Bounds from concavity in the extended Hubbard model of polypentalene ladder

An infinite chain of C3H units is modelled by one π orbital on each of the sites A, B, C (carbon). Each cell's bonds, with the far end's cell offset in brackets, are of three types:
  α: A–C, C–B(1), with t = 2.4
  β: B–A(1), with t = 2.4
  γ: A–B, with t = 2.2
Coordination numbers are 3 for A and B, and 2 for C.

  H = Σ_bonds [−t T_ij + V q_i q_j] + Σ_sites (U/2) q_i²,

with T_ij = Σ_σ (c†_iσ c_jσ + h.c.) and q_i = n_i − 1. Here V = 2 and U = 6. Energies are in eV. There is n = 1 electron per site, and e is the ground-state energy per site. What do energy bounds at other values of U prove about w = ⟨∂H/∂U⟩ per site, in any ground state at U = 6?

Bounds on e and w are rounded outwards (lower ones down, upper ones up). Gaps come from the printed numbers.

Here w = (1/3)⟨q_i² on A and B⟩ + (1/6)⟨q_i² on C⟩, averaged over equivalent terms. The ground state at U = 6 is a trial state at any other U, so e(U) ≤ e(6) + (U − 6)w. A lower bound at a larger U therefore limits w from below, and one at a smaller U from above.

Lower bounds come from Anderson's argument. In a symmetry-averaged state equivalent terms have equal means, so one cell of H − μ Σ q_i has the same mean as any cluster operator h with the same total coefficient for each type of term. That mean is at least the lowest level of h over all particle numbers. The equivalent sites are A ~ B. The coefficients are optimized on the sites B0 A1 B1 C1, and then on A0 B0 C0 A1 B1 C1 A2 B2, there with T_ij and S_i·S_j allowed on further pairs (S_i the spin at i), in 12 s a point. Sites are named by position, so B1 is site B of cell 1. Upper bounds are from matrix-product states of bond dimension up to 56. The gap between the two is given relative to the energy that the upper bound gains over uncorrelated sites, filled at random so as to minimize just the on-site terms. These have energy 0.

At U = 6, with sites numbered from 1 as listed, the coefficients on four sites, at μ = 0, round to
  h = −4.8 T_24 − 2.4 T_12 − 2.2 T_23 + 0.2 q_1² + 5.7 q_2² + 0.1 q_3² + 3 q_4² + 4 q_2 q_4 + 2 q_1 q_2 + 2 q_2 q_3.
With 0, 1, 2, … electrons the lowest levels are about 17.00, 0.22, −9.272, −9.273, −9.273, −9.273, −9.272, 0.22, 17.00. The proved minimum gives e ≥ −9.2727/3 ≥ −3.091.

At U = 12, the coefficients on four sites, at μ = 0, round to
  h = −4.8 T_24 − 2.4 T_12 − 2.2 T_23 + 0.05 q_1² + 11.87 q_2² + 0.08 q_3² + 6 q_4² + 4 q_2 q_4 + 2 q_1 q_2 + 2 q_2 q_3.
The levels are about 26.00, 3.73, −6.03, −6.359, −6.359, −6.359, −6.03, 3.73, 26.00. The proved minimum gives e ≥ −6.3591/3 ≥ −2.120.

The table's other lower bounds, including all those on 8 sites, come from separate certificates that are not shown. Unless stated otherwise, what follows uses the better lower bound in each row.
U | lower bound, 4 sites | lower bound, 8 sites | upper bound | gap
0 | −4.852 | −4.240 | – | –
1.5 | −4.249 | −3.779 | – | –
3 | −3.818 | −3.363 | −3.017 | 11%
4.5 | −3.432 | −2.992 | – | –
6 | −3.091 | −2.668 | −2.336 | 14%
9 | −2.548 | −2.133 | – | –
12 | −2.120 | −1.724 | −1.475 | 17%
18 | −1.527 | −1.186 | – | –
24 | −1.164 | −0.880 | – | –

The chords from U = 6 are:
  to 0: w ≤ (−2.336 + 4.240)/6 ≤ 0.318
  to 1.5: w ≤ (−2.336 + 3.779)/4.5 ≤ 0.321
  to 3: w ≤ (−2.336 + 3.363)/3 ≤ 0.343
  to 4.5: w ≤ (−2.336 + 2.992)/1.5 ≤ 0.438
  to 9: w ≥ (−2.133 + 2.336)/3 ≥ 0.067
  to 12: w ≥ (−1.724 + 2.336)/6 ≥ 0.102
  to 18: w ≥ (−1.186 + 2.336)/12 ≥ 0.095
  to 24: w ≥ (−0.880 + 2.336)/18 ≥ 0.080
So 0.102 ≤ w ≤ 0.318, from U = 12 and 0. The trial state has 0.199 (uncertified). With four sites the range is 0.067 to 0.420. The short chord to 9 is not the best, and over so small a step the gap 0.332 amounts to 0.11 in w.

At U = 3 the best chords go to 9 and 0: w ≥ (−2.133 + 3.017)/6 ≥ 0.147 and w ≤ (−3.017 + 4.240)/3 ≤ 0.408, against 0.257 in the trial state.
At U = 12 the best chords go to 24 and 6: w ≥ (−0.880 + 1.475)/12 ≥ 0.049 and w ≤ (−1.475 + 2.668)/6 ≤ 0.199, against 0.100 in the trial state.
These two ranges overlap, so they do not prove that w changes at all. Concavity also fills in the table: e(7.5) is at least the average of −2.668 and −2.133, so at least −2.401, and at most −2.336 + 1.5 × (0.318) ≤ −1.859 eV.